A lower bound worked in full for SiNC with C–N–Si at 90°, (3e, 4o)

The model geometry is linear, with these bond lengths in Å: C–N 1.19; Si–N 1.74. From there the angle C–N–Si is set to 90°. H is the Coulomb Hamiltonian of 3 electrons in the 4 natural orbitals of a ²A″ CASSCF/cc-pVDZ solution, with 12 inner orbitals (11 a′, 1 a″) kept full.

Orbitals (Cs labels; main atomic weights; outer means beyond the valence shells):
1 (a″): π(C–N); N 2p 60%, C 2p 34%
2 (a″): Si 3pπ
3 (a″): π*(C–N); C 2p 60%, N 2p 38%
4 (a′): outer

With E_pq = Σ_σ a†_pσ a_qσ, and leaving out the constant energy of the nuclei and inner orbitals, H = Σ h_pq E_pq + ½ Σ (pq|rs)(E_pq E_rs − δ_qr E_ps). The integrals below, rounded to whole millihartrees (mEh), define this finite model, whose lower bounds say nothing about the continuum. Those not related to them by permutation symmetry are zero.
h₁₁ = −1328, h₂₂ = −765, h₃₃ = −857, h₄₄ = 41, h₁₂ = 23, h₁₃ = −88, h₂₃ = 2
(11|11) = 525, (22|22) = 353, (33|33) = 569, (44|44) = 522, (11|22) = 257, (11|33) = 525, (11|44) = 505, (22|33) = 243, (22|44) = 255, (33|44) = 483
(12|12) = 20, (13|13) = 148, (14|14) = 85, (23|23) = 10, (24|24) = 3, (34|34) = 32
(11|12) = −51, (11|13) = 70, (11|23) = −2, (12|13) = −4, (12|22) = 25, (12|23) = −4, (12|33) = −60, (12|44) = −43, (13|22) = 11, (13|23) = −35, (13|33) = 39, (13|44) = 83, (14|24) = −12, (14|34) = 31, (22|23) = −9, (23|33) = 9, (23|44) = −7, (24|34) = −5

Enclose its lowest doublet energy E by a trial state and a certificate short enough to check.

Energy bounds are rounded outwards (lower ones down, upper ones up), and floors on eigenvalues and the certificate's constant are rounded down. Gaps come from the printed energies.

The determinant Φ with occupations |2100⟩ has E₀ = 2h₁₁ + h₂₂ + (11|11) + 2(11|22) − (12|12) = −2402. These orthogonal functions have its spin:
E₃₁²Φ/2, with coupling to Φ (13|13) = 148, lies −2h₁₁ + 2h₃₃ − (11|11) + (33|33) − 2(11|22) + 2(22|33) + (12|12) − (23|23) = 968 above it
E₄₁²Φ/2, with coupling to Φ (14|14) = 85, lies −2h₁₁ + 2h₄₄ − (11|11) + (44|44) − 2(11|22) + 2(22|44) + (12|12) − (24|24) = 2748 above it
E₃₁E₃₂Φ, with coupling to Φ (13|23) = −35
On Φ and these, H − E₀ has the lower triangle [0; 148, 968; 85, 32, 2748; −35, 62, 0, 831]. The coefficients 1, −0.15, −0.03, 0.05 give E ≤ −2402 − 27.3113/1.0259 ≤ −2428.62. Full CI, which is numerically exact, gives E ≤ −2428.791, so the correlation energy E₀ − E is 26.791 mEh.

On 3 electrons, H is a sum over pairs of K = (h + h′)/2 + v, where h and h′ act on the pair's two electrons and v is their repulsion. A doublet has on average 1.5 singlet and 1.5 triplet pairs. Each costs at least K's lowest eigenvalue for its spin (the D condition). The normalized pair 11 has 2×(−1328)/2 + 525 = −803.0, and 12 has (−1328 − 765)/2 + 257 ± 20. Here are K's blocks, as rounded lower triangles, each with a floor on its eigenvalues that was proved by exact elimination.
Singlet 11, 12, 13, 22, 23, 33, 44: [−803.0; −55.9, −769.5; 36.8, −5.0, −419.5; 20.0, 51.6, −5.7, −412.0; −5.7, −37.0, −83.5, −11.3, −558.0; 148.0, −49.5, −7.1, 10.0, 14.1, −288.0; 85.0, −17.0, 43.8, 3.0, −7.1, 32.0, 563.0] ≥ −871.0
Singlet 14, 24, 34: [−53.5; −43.5, −104.0; 70.0, −11.0, 107.0] ≥ −132.4
Triplet 12, 13, 23: [−809.5; 3.0, −715.5; 29.0, −13.5, −578.0] ≥ −813.3
Triplet 14, 24, 34: [−223.5; −19.5, −110.0; 8.0, −1.0, 43.0] ≥ −227.0
So E ≥ −1.5×871.0 − 1.5×813.3 ≥ −2526.5, a gap of 365% of the correlation energy.

Holes give the Q condition. The full shell has the Fock elements F₁₁ = −1328 + 525 + 2×257 − 20 + 2×525 − 148 + 2×505 − 85 = 1518, F₂₂ = −765 + 353 + 2×257 − 20 + 2×243 − 10 + 2×255 − 3 = 1065, F₃₃ = −857 + 569 + 2×525 − 148 + 2×243 − 10 + 2×483 − 32 = 2024, F₄₄ = 41 + 522 + 2×505 − 85 + 2×255 − 3 + 2×483 − 32 = 2929, F₁₂ = −162, F₁₃ = 182 and F₂₃ = −7, and the energy tr(h + F) = 4627. Its 5 holes have −F for h and the same repulsion, and form 4 singlet and 6 triplet pairs.
Singlet 11, 12, 13, 22, 23, 33, 44: [−234.0; −14.8, −368.8; 34.6, −4.3, −212.5; 20.0, 92.6, −5.7, −179.5; −5.7, −38.5, −54.5, −10.3, −519.3; 148.0, −49.5, −9.2, 10.0, 15.2, −443.0; 85.0, −17.0, 43.8, 3.0, −7.1, 32.0, −942.5] ≥ −955.6
Singlet 14, 24, 34: [−521.8; −14.5, −740.5; 68.5, −10.3, −723.3] ≥ −748.8
Triplet 12, 13, 23: [−408.8; 3.8, −508.5; 30.5, 15.5, −539.3] ≥ −551.0
Triplet 14, 24, 34: [−691.8; 9.5, −746.5; 6.5, −0.3, −787.3] ≥ −787.8
So E ≥ 4627 − 4×955.6 − 6×787.8 = −3922.2, a gap of 5574%.

Subtracting squares first does better. Let γ_pq = ⟨E_pq⟩ and Γ_pq,rs = Σ_στ ⟨a†_pσ a†_qτ a_sτ a_rσ⟩ = Γ_qp,sr = Γ_rs,pq in a real state, so that ⟨H⟩ = Σ h_pq γ_pq + ½ Σ (pr|qs) Γ_pq,rs. ‖B‖² is ⟨B†B⟩ summed over any spin components, P†_pq = a†_p↑a†_q↓ + a†_q↑a†_p↓ (one term if p = q), and σ_pq = a†_p σ a_q with Pauli's matrices.
s₁ = ‖P†₂₂ + 0.59P†₁₂ + 0.22P†₁₁ − 0.06P†₂₃‖² = 1.7518 − 0.3965γ₁₁ − 1.3517γ₂₂ − 0.0036γ₃₃ − 1.4396γ₁₂ + 0.0708γ₁₃ + 0.12γ₂₃ + 0.0242Γ₁₁,₁₁ + 0.3481Γ₁₂,₁₂ + 0.3481Γ₁₂,₂₁ + 0.5Γ₂₂,₂₂ + 0.0036Γ₂₃,₂₃ + 0.0036Γ₂₃,₃₂ + 0.2596Γ₁₁,₁₂ + 0.22Γ₁₁,₂₂ − 0.0264Γ₁₁,₂₃ + 1.18Γ₁₂,₂₂ − 0.0708Γ₁₂,₂₃ − 0.0708Γ₁₂,₃₂ − 0.12Γ₂₂,₂₃
s₂ = ‖σ₁₁ − 0.53σ₁₃ + 0.09σ₃₁‖² = 3.0243γ₁₁ + 0.8427γ₃₃ − 3.18γ₁₃ − 3Γ₁₁,₁₁ − 0.578Γ₁₃,₁₃ − 0.289Γ₁₃,₃₁ + 2.64Γ₁₁,₁₃ + 0.2862Γ₁₁,₃₃
s₃ = ‖P†₁₁ + 0.16P†₃₃ − 0.11P†₁₂ + 0.03P†₄₄‖² = 1.0507 − 1.0121γ₁₁ − 0.0121γ₂₂ − 0.0256γ₃₃ − 0.0009γ₄₄ + 0.22γ₁₂ + 0.5Γ₁₁,₁₁ + 0.0121Γ₁₂,₁₂ + 0.0121Γ₁₂,₂₁ + 0.0128Γ₃₃,₃₃ + 0.00045Γ₄₄,₄₄ − 0.22Γ₁₁,₁₂ + 0.16Γ₁₁,₃₃ + 0.03Γ₁₁,₄₄ − 0.0352Γ₁₂,₃₃ − 0.0066Γ₁₂,₄₄ + 0.0048Γ₃₃,₄₄
s₄ = ‖E₁₃ + 0.16E₃₁ − 0.06E₃₂ − 0.05E₂₁‖² = 0.0281γ₁₁ + 0.0036γ₂₂ + γ₃₃ − 0.0192γ₁₂ + 0.0025Γ₁₂,₂₁ + 1.0256Γ₁₃,₃₁ + 0.0036Γ₂₃,₃₂ − 0.1Γ₁₁,₂₃ + 0.32Γ₁₁,₃₃ − 0.016Γ₁₂,₃₁ − 0.12Γ₁₂,₃₃ + 0.006Γ₁₃,₂₂ − 0.0192Γ₁₃,₃₂
s₅ = ‖σ₃₃ + 0.06σ₄₄‖² = 3γ₃₃ + 0.0108γ₄₄ − 3Γ₃₃,₃₃ − 0.12Γ₃₄,₃₄ − 0.24Γ₃₄,₄₃ − 0.0108Γ₄₄,₄₄
s₆ = ‖σ₄₄ − 0.06σ₃₃‖² = 0.0108γ₃₃ + 3γ₄₄ − 0.0108Γ₃₃,₃₃ + 0.12Γ₃₄,₃₄ + 0.24Γ₃₄,₄₃ − 3Γ₄₄,₄₄

In ⟨H⟩ − 81s₁ − 38s₂ − 296.7s₃ − 75s₄ − 46.9s₅ − 338.8s₆, these coefficients change:
constant: −1.7518×81 − 1.0507×296.7 ≥ −453.64
γ₁₁: −1328 + 0.3965×81 − 3.0243×38 + 1.0121×296.7 − 0.0281×75 ≈ −1112.62
γ₂₂: −765 + 1.3517×81 + 0.0121×296.7 − 0.0036×75 ≈ −652.19
γ₃₃: −857 + 0.0036×81 − 0.8427×38 + 0.0256×296.7 − 75 − 3×46.9 − 0.0108×338.8 ≈ −1100.49
γ₄₄: 41 + 0.0009×296.7 − 0.0108×46.9 − 3×338.8 ≈ −975.64
γ₁₂: 46 + 1.4396×81 − 0.22×296.7 + 0.0192×75 ≈ 98.77
γ₁₃: −176 − 0.0708×81 + 3.18×38 ≈ −60.89
γ₂₃: 4 − 0.12×81 = −5.72
Γ₁₁,₁₁: 262.5 − 0.0242×81 + 3×38 − 0.5×296.7 ≈ 226.19
Γ₁₂,₁₂: 257 − 0.3481×81 − 0.0121×296.7 ≈ 225.21
Γ₁₂,₂₁: 20 − 0.3481×81 − 0.0121×296.7 − 0.0025×75 ≈ −11.97
Γ₁₃,₁₃: 525 + 0.578×38 ≈ 546.96
Γ₁₃,₃₁: 148 + 0.289×38 − 1.0256×75 ≈ 82.06
Γ₂₂,₂₂: 176.5 − 0.5×81 = 136
Γ₂₃,₂₃: 243 − 0.0036×81 ≈ 242.71
Γ₂₃,₃₂: 10 − 0.0036×81 − 0.0036×75 ≈ 9.44
Γ₃₃,₃₃: 284.5 − 0.0128×296.7 + 3×46.9 + 0.0108×338.8 ≈ 425.06
Γ₃₄,₃₄: 483 + 0.12×46.9 − 0.12×338.8 ≈ 447.97
Γ₃₄,₄₃: 32 + 0.24×46.9 − 0.24×338.8 ≈ −38.06
Γ₄₄,₄₄: 261 − 0.00045×296.7 + 0.0108×46.9 + 3×338.8 ≈ 1277.77
Γ₁₁,₁₂: −102 − 0.2596×81 + 0.22×296.7 ≈ −57.75
Γ₁₁,₁₃: 140 − 2.64×38 = 39.68
Γ₁₁,₂₂: 20 − 0.22×81 = 2.18
Γ₁₁,₂₃: −8 + 0.0264×81 + 0.1×75 ≈ 1.64
Γ₁₁,₃₃: 148 − 0.2862×38 − 0.16×296.7 − 0.32×75 ≈ 65.65
Γ₁₁,₄₄: 85 − 0.03×296.7 ≈ 76.1
Γ₁₂,₂₂: 50 − 1.18×81 = −45.58
Γ₁₂,₂₃: −8 + 0.0708×81 ≈ −2.27
Γ₁₂,₃₁: −8 + 0.016×75 = −6.8
Γ₁₂,₃₂: 22 + 0.0708×81 ≈ 27.73
Γ₁₂,₃₃: −70 + 0.0352×296.7 + 0.12×75 ≈ −50.56
Γ₁₂,₄₄: −24 + 0.0066×296.7 ≈ −22.04
Γ₁₃,₂₂: −8 − 0.006×75 = −8.45
Γ₁₃,₃₂: −70 + 0.0192×75 = −68.56
Γ₂₂,₂₃: −18 + 0.12×81 = −8.28
Γ₃₃,₄₄: 32 − 0.0048×296.7 ≈ 30.58
Sharing each, unrounded, among its equal moments gives new integrals, and a new K.
Singlet 11, 12, 13, 22, 23, 33, 44: [−660.24; −5.92, −669.17; 6.53, −6.83, −477.53; 2.18, 2.69, −5.98, −380.19; 1.16, −2.49, −69.59, −7.88, −624.20; 65.65, −35.75, 33.62, 10.00, 10.71, −250.37; 76.10, −15.59, 43.84, 3.00, −7.07, 30.58, 1579.91] ≥ −672.77
Singlet 14, 24, 34: [−454.13; −30.31, −555.92; 98.78, −13.43, −628.15] ≥ −672.78
Triplet 12, 13, 23: [−645.22; −0.03, −641.66; 0.22, −1.03, −643.07] ≥ −645.25
Triplet 14, 24, 34: [−624.13; −6.31, −561.92; 36.78, −3.43, −552.04] ≥ −639.85
So E ≥ −453.64 − 1.5×672.78 − 1.5×645.25 ≥ −2430.69, a gap of 7.1%, and with the short trial state −2430.69 ≤ E ≤ −2428.62.

What each square buys, with the weights optimized afresh each time:
square | E ≥ with those up to it | E ≥ with all but it
s₁ | −2491.4 | −2460.3
s₂ | −2461.4 | −2483.7
s₃ | −2440.5 | −2456.7
s₄ | −2435.0 | −2434.7
s₅ | −2432.4 | −2433.1
s₆ | −2430.5 | −2432.4

A semidefinite program over all squares of aa, a†a† and a†a (DQG) certifies −2429.214 (a gap of 1.6%, in 0.04 s). Adding T1 and T2′, the sums of two squares of cubic operators whose three-electron terms cancel, gives −2428.792 (exact but for rounding).